Weighted clusters for the spin-1/2 ring-exchange model on the staggered dimer square lattice, J = (0.6, 0.4, 1), K = 0.3

Spins 1/2 sit on the infinite staggered dimer square lattice. Its 2D cell has two sites (A1, A2), and A2(−1,1) is A2 shifted by (−1,1) cells. Each cell's four bonds form three symmetry classes:
class 1, J₁ = 0.6: A1–A2 (making dimers)
class 2, J₂ = 0.4: A1–A2(−1,1) (making dimers)
class 3, J₃ = 1: A1–A2(−1,0), A1–A2(0,1) (making chains)
H = Σ J Sᵢ·Sⱼ + K Σ R counts each bond once, with K = 0.3 and ħ = 1. Each cell has a term R on the rings A1–A2(−1,1)–A1(0,1)–A2(0,1) and A1–A2–A1(1,0)–A2(0,1). It is the cyclic permutation of the four spins plus its inverse. Bound the ground-state energy per site, e.

Bounds are rounded outwards (lower ones down, upper ones up). Unless stated otherwise, gaps and percentages come from the printed numbers.

Let c₁, c₂, c₃ be the means of ⟨S·S⟩ over each class and r that of ⟨R⟩ over the rings. Then e = 0.3 c₁ + 0.2 c₂ + c₃ + 0.3 r. One bond has S·S = −3/4, 1/4 at total spin 0, 1, with levels −0.45, 0.15 in class 1; −0.3, 0.1 in class 2; −0.75, 0.25 in class 3. R lies between −2 and 2. Term by term, e ≥ −(1/2) × 0.45 − (1/2) × 0.3 − 0.75 − 0.6 = −1.7250.

Any state bounds e from above. These repeat a unit along the given cell vectors, perhaps with commuting or disjoint gates on top, so that interval arithmetic can evaluate them on the infinite lattice.
optimized unit | repeated by | e ≤
two unentangled spins | (1,0) (0,1) | −0.375 + 10⁻⁶
one 14-site cluster | (2,−1) (1,3) | −0.5462
one 16-site cluster joined by four 4-site gates | (2,−2) (1,3) | −0.5678

For Anderson's cluster bound, spread one cell's total couplings, 0.6 for c₁, 0.4 for c₂, 2 for c₃ and 0.6 for r, over the matching terms in a cluster, to make an operator W. Averaged over its symmetry copies, ⟨W⟩ = 2e in the ground state, so e ≥ λ/2 for its lowest eigenvalue λ. The weights can be tuned, and other terms added with weights that cancel over equivalent places, since neither changes that average. These are six of 44 clusters tried with tuned weights, each the best trade-off of bound and simplicity in its size range, except III, picked as a weaker contrast:
I, a class-3 bond with four of its six neighbours: A1, A2(−1,0), A1(0,−1), A2(−1,1), A2, A1(−1,0)
II, a square with four of its eight neighbours: A1, A2, A1(1,0), A2(0,1), A1(0,−1), A2(−1,0), A1(1,1), A2(1,1)
III, a class-1 bond with its six neighbours and two further sites: A1, A2, A1(1,−1), A2(−1,1), A1(−1,1), A2(1,−1), A1(1,0), A1(0,−1), A2(−1,0), A2(0,1)
IV, A1 with its four neighbours and six further sites: A1, A2(−1,1), A2, A2(−1,0), A2(0,1), A1(−1,0), A1(0,1), A1(1,0), A1(0,−1), A1(1,1), A1(−1,−1)
V, A1 with its four neighbours and eight further sites: A1, A2(−1,1), A2, A2(−1,0), A2(0,1), A1(−1,0), A1(0,1), A1(1,0), A1(0,−1), A1(1,1), A1(−1,−1), A2(1,1), A2(−1,−1)
VI, a class-1 bond with its six neighbours and eight further sites: A1, A2, A1(1,−1), A2(−1,1), A1(1,0), A1(0,−1), A2(−1,0), A2(0,1), A1(−1,0), A1(0,1), A2(1,0), A2(0,−1), A1(1,1), A1(−1,−1), A2(1,1), A2(−1,−1)

The table has certified lower bounds on e, with the number of free weights in brackets. The gap is from a row's best bound to the best trial state's energy, relative to 0.6428, that state's depth below the infinite-temperature energy 0.075.
cluster | sites | bonds by class | equal weights | tuned weights | added pair terms | added four-site terms | gap | seconds
I | 6 | 2+2+3 | −0.9142 | −0.8471 (1) | −0.8470 (2) | none free | 43% | <0.1
II | 8 | 2+2+6 | −0.8616 | −0.8081 (6) | −0.8044 (9) | −0.8042 (29) | 37% | 0.2
III | 10 | 3+4+4 | −1.0051 | −0.8918 (2) | −0.8914 (4) | none free | 50% | 0.3
IV | 11 | 3+3+8 | −0.7459 | −0.6931 (6) | −0.6871 (18) | −0.6625 (148) | 15% | 9
V | 13 | 5+3+10 | −0.7348 | −0.6785 (9) | −0.6737 (29) | not run | 16% | 2
VI | 16 | 7+4+12 | −0.7150 | −0.6555 (7) | −0.6531 (19) | not run | 13% | 21
On VI, tuned weights close 40% of the gap from −0.7150 and added pair terms 1.6%. The 8 sites of II beat the 10 of III by 0.0872.

Number the sites of VI from 1 to 16. Each row's terms share its weight evenly.
for | terms | equal weight | mean in a ground state of that W | tuned weight
c₁ | 1–2 | 3/35 | −0.010 | 0.31
c₁ | 5–11, 6–12, 7–9, 8–10 | 12/35 | −0.134 | 0.26
c₁ | 13–15, 14–16 | 6/35 | −0.385 | 0.03
c₂ | 1–4, 2–3 | 0.2 | −0.109 | 0.17
c₂ | 5–8, 6–7 | 0.2 | −0.099 | 0.23
c₃ | 1–7, 1–8, 2–5, 2–6 | 2/3 | −0.241 | 1.49
c₃ | 3–11, 3–12, 4–9, 4–10 | 2/3 | −0.390 | 0.12
c₃ | 5–15, 6–16, 7–14, 8–13 | 2/3 | −0.260 | 0.39
r | 1–2–5–8, 6–7–1–2 | 0.15 | −0.844 | 0.24
r | 1–4–10–8, 3–2–5–11, 6–12–3–2, 9–7–1–4 | 0.3 | −1.147 | 0.25
r | 5–8–13–15, 14–16–6–7 | 0.15 | −1.406 | 0.11
Equal weights let r be −1.406 on 5–8–13–15 but −0.844 on the equivalent 1–2–5–8. Tuning gives these two terms the weights 0.055 and 0.12, and both means become −0.971 in a mixture of the tuned W's lowest states. For total Sᶻ = 0, 1, 2, 3, 4, W's lowest levels are −1.3113, −1.3015, −1.2902, −1.2608, −1.2357, and no other sector goes below the least of them. With these rounded weights, interval Cholesky factorization proves W ≥ −1.3113, so e ≥ −0.6557. The table's −0.6555 comes from a separate certificate, with the weights tuned to seven decimals.

That optimum still tells apart operators that the lattice makes equivalent. Added terms equalize the sets (a), (b) and (c) in turn, each the best of up to four tried, using four of the twelve further free weights.
set | added terms | mean just before its turn | weight
(a) | S·S on 1–11, 1–12, 2–9, 2–10 | −0.021 | −0.039
(a) | S·S on 9–16, 10–15, 11–13, 12–14 | 0.030 | 0.039
(b) | S·S on 1–15, 1–16, 2–13, 2–14 | −0.097 | 0.097
(b) | S·S on 5–12, 6–11, 7–10, 8–9 | −0.111 | −0.097
(c) | S·S on 1–13, 1–14, 2–15, 2–16 | 0.013 | 0.073
(c) | S·S on 5–6, 7–8 | 0.001 | −0.062
(c) | S·S on 9–10, 11–12 | −0.001 | −0.011
The eleven earlier weights are now 0.324, 0.251, 0.025, 0.239, 0.161, 1.494, 0.141, 0.365, 0.242, 0.267, 0.091. With this rounding, W ≥ −1.3083, so e ≥ −0.6542, a gain of 0.0015. With unrounded weights, the three steps bring 61%, 23% and 16% of the gain. The table's −0.6531 comes from a separate certificate, with all 19 free weights tuned to seven decimals.

The best lower bound is the table's entry for VI with added pair terms, whose certificate isn't printed. So −0.6531 ≤ e ≤ −0.5678, which is 0.1928 to 0.2781 below the unentangled state's −0.375. Diagonalizing 20 sites with periods (3,−1) (1,3) gives an uncertified −0.6089.
uncertified mean | optimum of cluster VI | best trial state | difference × coefficient in e
c₁ | −0.1599 | −0.0861 | 0.0221
c₂ | −0.1090 | −0.0487 | 0.0121
c₃ | −0.2945 | −0.3372 | −0.0427
r | −0.9627 | −0.6504 | 0.0937
The last column adds up to 0.0852, which differs from cluster VI's gap of 0.0853 owing to rounding.

Retuning cluster V, without added terms, at other values of K gives these bounds, beside its uncertified means:
K | e ≥ | c₁ | c₂ | c₃ | r
−0.3 | −0.7540 | −0.28 | −0.28 | −0.36 | 0.85
−0.1 | −0.6051 | −0.30 | −0.28 | −0.40 | 0.61
0.1 | −0.5401 | −0.27 | −0.20 | −0.41 | −0.12
0.5 | −0.9153 | −0.18 | −0.11 | −0.22 | −1.25
0.7 | −1.1703 | −0.18 | −0.11 | −0.19 | −1.29
1.1 | −1.6956 | −0.19 | −0.11 | −0.16 | −1.33
Used as a trial state at another K, the original ground state has energy e + (r)(K − 0.3), which can't be below that row's bound. Since e ≤ −0.5678, K = 1.1 gives r ≥ (−1.6956 + 0.5678)/0.8 ≥ −1.410 and K = 0.1 gives r ≤ (−0.5401 + 0.5678)/(−0.2) ≤ −0.138.